Two-sided Dirac bounds for a muon bound to a Gaussian Zr nucleus

In the continuum in three dimensions (ħ = c = 1, unit mass), the radial Dirac equations are G′ + κG/r = (1 + E − V)F and F′ − κF/r = (1 − E + V)G, with V = −0.292 erf(0.54r)/r. This models a fixed nucleus with Z = 40, with rounded parameters and no other forces, and mc² is taken as 105.7 MeV. Bound the lowest level above −1 for κ = −1 (1s1/2), κ = −2 (2p3/2) and κ = 1 (2p1/2). Errors are relative to the binding energy 1 − E.

Bounds are rounded outwards (lower ones down, upper ones up). Errors come from the printed numbers.

Eliminating F shows that Q = ∫[(G′ + κG/r)²/(1 + E − V) + (1 − E + V)G²] dr vanishes on an eigenfunction. Its denominator is positive for E > −1, as V ≤ 0. Completing the square with any guess y(r) for −F/G gives Q ≥ ∫(1 + y²)(L − E)G² dr, where L = V + (1 − y² + y′ − 2κy/r)/(1 + y²). So E ≥ inf L. Since Q falls as E rises, any G with Q < 0 at a trial energy under 1 puts a level below it (Talman's minimax). Averages are taken in G². From a simple start, and with coefficients from convex optimization, each step adds the term that does best and can be rounded and proved in interval arithmetic, with near ties going to the shorter formula. A few of the others, picked by rank, are compared with it, using unrounded and uncertified optima. The tables give L at a few radii, the lower bound's error, and the time to round and prove it. Errors are measured from the middle of a validated node count's interval.

Take κ = −1 (1s1/2). As V ≥ −0.292/r, E ≥ √(1 − 0.292²) ≥ 0.9564 (25%).
1. With y = 0.14, L = V + (0.9804 + 0.28/r)/1.0196 ≥ 0.9572, tightest at r ≈ 3.6.
2. Adding e^(−0.5r) removes 83% of the error. That gain would be 95% as large with r/√(4 + r²) and 29% with 1/(0.2 + r). With y = 0.1292 − 0.12e^(−0.5r), y′ + 2y/r = 0.2584/r + 0.06(r − 4)e^(−0.5r)/r and L ≥ 0.9639, tightest at r ≈ 2.3 and 9.2.
A node count gives 0.9652349 < E < 0.9652350.
step | L(1) | L(3) | L(5.6) | L(9.7) | L(20) | error | time
1 | 1.0741 | 0.9579 | 0.9585 | 0.9598 | 0.9607 | 23% | 10 ms
2 | 0.9804 | 0.9649 | 0.9651 | 0.9640 | 0.9653 | 3.8% | 80 ms
G = r e^(−0.23r) has ⟨V⟩ ≈ −0.0603380 and ⟨0.23²/(1.96578 − V)⟩ ≈ 0.0261166, whose sum is below −0.03422, so E ≤ 0.96578 (1.6%). G = r e^(−0.252√(r² + 4)) has ⟨V⟩ ≈ −0.06085744 and ⟨(0.252r/√(4 + r²))²/(1.965248 − V)⟩ ≈ 0.02610503, whose sum is below −0.034752, so E ≤ 0.965248 (0.038%). The Schrödinger equation gives about 0.965464, rest mass included, which these bounds exclude even without the node count.

Take κ = −2 (2p3/2). As V ≥ −0.292/r, E ≥ √(1 − (0.292/2)²) ≥ 0.989284 (0.30%).
1. With y = 0.07339, y′ + 4y/r = 0.29356/r and L ≥ 0.989283, tightest at r ≈ 6.3.
A node count gives 0.989315700 < E < 0.989315701.
step | L(4) | L(9.5) | L(16) | L(25) | L(40) | error | time
1 | 0.989447 | 0.989284 | 0.989285 | 0.989285 | 0.989285 | 0.31% | 10 ms
G = r² e^(−0.15r) has ⟨V⟩ ≈ −0.021865499 and ⟨0.15²/(1.9893224 − V)⟩ ≈ 0.011187829, whose sum is below −0.0106776, so E ≤ 0.9893224 (0.063%). G = r^2.02 e^(−0.148r) has ⟨V⟩ ≈ −0.0213641691 and ⟨(0.02/r − 0.148)²/(1.9893165 − V)⟩ ≈ 0.0106806024, whose sum is below −0.0106835, so E ≤ 0.9893165 (0.0075%).

Take κ = 1 (2p1/2).
1. With y = −1.384/r + 0.07, y′ − 2y/r = 4.152/r² − 0.14/r and L ≥ 0.98865, tightest at r ≈ 14.
2. Adding 1/(2 + r) removes 93% of the error. That gain would be 96% as large with r/(5 + r). With y = −1.313/r + 0.07408 − 0.1884/(2 + r), y′ − 2y/r = 3.939/r² − 0.14816/r + 0.1884(4 + 3r)/(r(2 + r)²) and L ≥ 0.989083, tightest at r ≈ 15 and ∞.
3. Adding r e^(−0.5r) removes 46% of the error. That gain would be 73% as large with r/(4 + r²). With y = −1.384/r + 0.0738 − 0.1064/(2 + r) + 0.00383r e^(−0.5r), y′ − 2y/r = 4.152/r² − 0.1476/r + 0.1064(4 + 3r)/(r(2 + r)²) − 0.001915(2 + r)e^(−0.5r) and L ≥ 0.989099, tightest at r ≈ 3.4, 9.5 and 25.
A node count gives 0.98911790 < E < 0.98911791.
step | L(4) | L(9.2) | L(16) | L(24) | L(40) | error | time
1 | 0.99421 | 0.98902 | 0.98867 | 0.98890 | 0.98929 | 4.3% | 70 ms
2 | 0.989094 | 0.989095 | 0.989083 | 0.989087 | 0.989090 | 0.32% | 0.2 s
3 | 0.989167 | 0.989100 | 0.989106 | 0.989100 | 0.989108 | 0.17% | 0.2 s
G = r² e^(−0.15r) has ⟨V⟩ ≈ −0.021865499 and ⟨(3/r − 0.15)²/(1.9891197 − V)⟩ ≈ 0.010985150, whose sum is below −0.0108803, so E ≤ 0.9891197 (0.016%). G = r^1.98 e^(−0.149r) has ⟨V⟩ ≈ −0.021937296 and ⟨(2.98/r − 0.149)²/(1.9891192 − V)⟩ ≈ 0.011056484, whose sum is below −0.0108808, so E ≤ 0.9891192 (0.012%).

Without the node counts, the best bounds above put E(−2) − E(−1) between 2.54 and 2.69 MeV, and E(1) − E(−2) between −0.0230 and −0.0174 MeV, which fixes the sign of this spin–orbit splitting.